Lowest level of a polyomino of 18 squares with free and attractive walls

· A B C · ·
D E F G · ·
H I J K L M
N O P Q R ·

In the union of these 18 unit squares, a particle has the energy ∫|∇ψ|² + ∮αψ², so that ∂ψ/∂n + αψ = 0 on the boundary. Here α = −1.5 along the right of M; and α = 0 (free, or Neumann) on every other wall. Bound the lowest eigenvalue λ, in the continuum. Also bound s = ∫ψ² over the wall with α = −1.5, for the normalized ground state.

Bounds are rounded outwards (lower ones down, upper ones up). Gaps and the bounds on s come from the printed numbers.

A constant ψ gives λ ≤ (−1.5×1)/18 = −1/12. Along a straight run of squares, the energy per unit probability is at least the lowest level of an interval with the same length and end coefficients.

direction | runs | length | α at the ends | level ≥
along x | ABC | 3 | 0, 0 | 0
along x | DEFG | 4 | 0, 0 | 0
along x | HIJKLM | 6 | −1.5, 0 | −2.251
along x | NOPQR | 5 | 0, 0 | 0
along y | AEIO, BFJP, CGKQ | 4 | 0, 0 | 0
along y | DHN | 3 | 0, 0 | 0
along y | LR | 2 | 0, 0 | 0
along y | M | 1 | 0, 0 | 0

No square's two runs are cheaper than H's, so slicing gives λ ≥ −2.251.

From above, try a piecewise bilinear ψ with these corner values:

 ·  0  0  0  0  ·  ·
 0  0  0  0  0  ·  ·
 0  0  0  0  0  3 14
 0  0  0  0  0  2 14
 0  0  0  0  0  0  ·

Summed over A to R, ∫|∇ψ|² = (0 + 0 + 0 + 0 + 0 + 0 + 0 + 0 + 0 + 0 + 0 + 40 + 796 + 0 + 0 + 0 + 0 + 16)/6 = 142 and ∫ψ² = (0 + 0 + 0 + 0 + 0 + 0 + 0 + 0 + 0 + 0 + 0 + 76 + 2848 + 0 + 0 + 0 + 0 + 16)/36 = 245/3. The integral of ψ² is 196 where α = −1.5. So λ ≤ −456/245 ≤ −1.861.

Hersch's method gives each shared edge its own number p, and adds p∫ψ² over that edge to the energy on one side and −p∫ψ² on the other, which changes nothing in total. Each square then separates into intervals with these Robin coefficients at their ends (α at walls), and λ is at least the lowest square's level. The table gives each interval's two coefficients and its ground state, with rounded constants and coordinates measured within the square, and adds up the exact levels, each rounded down.

square | x ends: ground state | y ends: ground state | level ≥
A | (0, −1.15): cosh(1.32x) | (−0.38, 0): cosh(0.658(1−y)) | −1.756 − 0.434 = −2.190
B | (1.15, −0.5): sin(0.248x + 0.21) | (−1.36, 0): cosh(1.50(1−y)) | 0.061 − 2.256 = −2.195
C | (0.5, 0): cos(0.653(1−x)) | (−1.5, 0): cosh(1.62(1−y)) | 0.426 − 2.631 = −2.205
D | (0, −1.21): cosh(1.38x) | (−0.28, 0): cosh(0.555(1−y)) | −1.892 − 0.309 = −2.201
E | (1.21, −1.39): cosh(1.40x + 1.3) | (−0.44, 0.38): cosh(0.481(1−y) + 1.1) | −1.967 − 0.232 = −2.199
F | (1.39, −1.59): cosh(1.60x + 1.3) | (−0.36, 1.36): sin(0.617(1−y) + 0.43) | −2.558 + 0.380 = −2.178
G | (1.59, 0): cos(1.01(1−x)) | (−1.78, 1.5): cosh(1.79(1−y) + 1.2) | 1.012 − 3.200 = −2.188
H | (0, −1.36): cosh(1.50x) | (−0.17, 0.28): cos(0.245y + 0.61) | −2.256 + 0.060 = −2.196
I | (1.36, −1.53): cosh(1.54x + 1.4) | (−0.17, 0.44): cos(0.423y + 0.38) | −2.368 + 0.178 = −2.190
J | (1.53, −1.51): sinh(1.51x + 2.5) | (−0.21, 0.36): cos(0.266y + 0.67) | −2.278 + 0.070 = −2.208
K | (1.51, −1.95): cosh(1.96x + 1.0) | (0.44, 1.78): cos(1.28y − 0.33) | −3.842 + 1.635 = −2.207
L | (1.95, −1.8): sinh(1.80x + 1.6) | (1.66, 0): cos(1.02(1−y)) | −3.226 + 1.040 = −2.186
M | (1.8, −1.5): sinh(1.49x + 1.2) | (0, 0): 1 | −2.207
N | (0, −1.4): cosh(1.54x) | (0, 0.17): cos(0.401y) | −2.360 + 0.160 = −2.200
O | (1.4, −1.53): cosh(1.54x + 1.5) | (0, 0.17): cos(0.401y) | −2.362 + 0.160 = −2.202
P | (1.53, −1.54): cosh(1.54x + 2.8) | (0, 0.21): cos(0.443y) | −2.374 + 0.196 = −2.178
Q | (1.54, −1.31): sinh(1.29x + 1.2) | (0, −0.44): cosh(0.716y) | −1.672 − 0.513 = −2.185
R | (1.31, 0): cos(0.946(1−x)) | (0, −1.66): cosh(1.76y) | 0.894 − 3.102 = −2.208

Hence λ ≥ −2.208, set by J and R. Subdividing tightens this. Each row below uses the optimal p on its grid for the lower bound, and Rayleigh–Ritz with piecewise biquadratic functions for the upper one. Graded parts grow as 1:3:5:… from both ends.

parts per side | numbers p | functions | lower | upper | gap/(−upper) | time
1 | 26 | 93 | −2.206 | −2.171 | 1.6% | 10 ms
2 equal | 124 | 329 | −2.199 | −2.187 | 0.55% | 30 ms
4 graded | 536 | 1233 | −2.1937 | −2.1907 | 0.14% | 70 ms
8 graded | 2224 | 4769 | −2.19199 | −2.19125 | 0.034% | 0.3 s
16 graded | 9056 | 18753 | −2.19152 | −2.19132 | 0.0091% | 1.3 s

If α = −1.5 is changed to β, the old ground state shows that the new level is at most −2.19132 + (β + 1.5)s.

β | lower | upper | hence
−2.25 | −5.0433 | −5.0430 | s ≤ 3.81
−1.65 | −2.6752 | −2.6748 | s ≤ 3.23
−1.35 | −1.7514 | −1.7509 | s ≥ 2.93
−0.75 | −0.43459 | −0.43422 | s ≥ 2.34

The best biquadratic trial state has s = 3.08.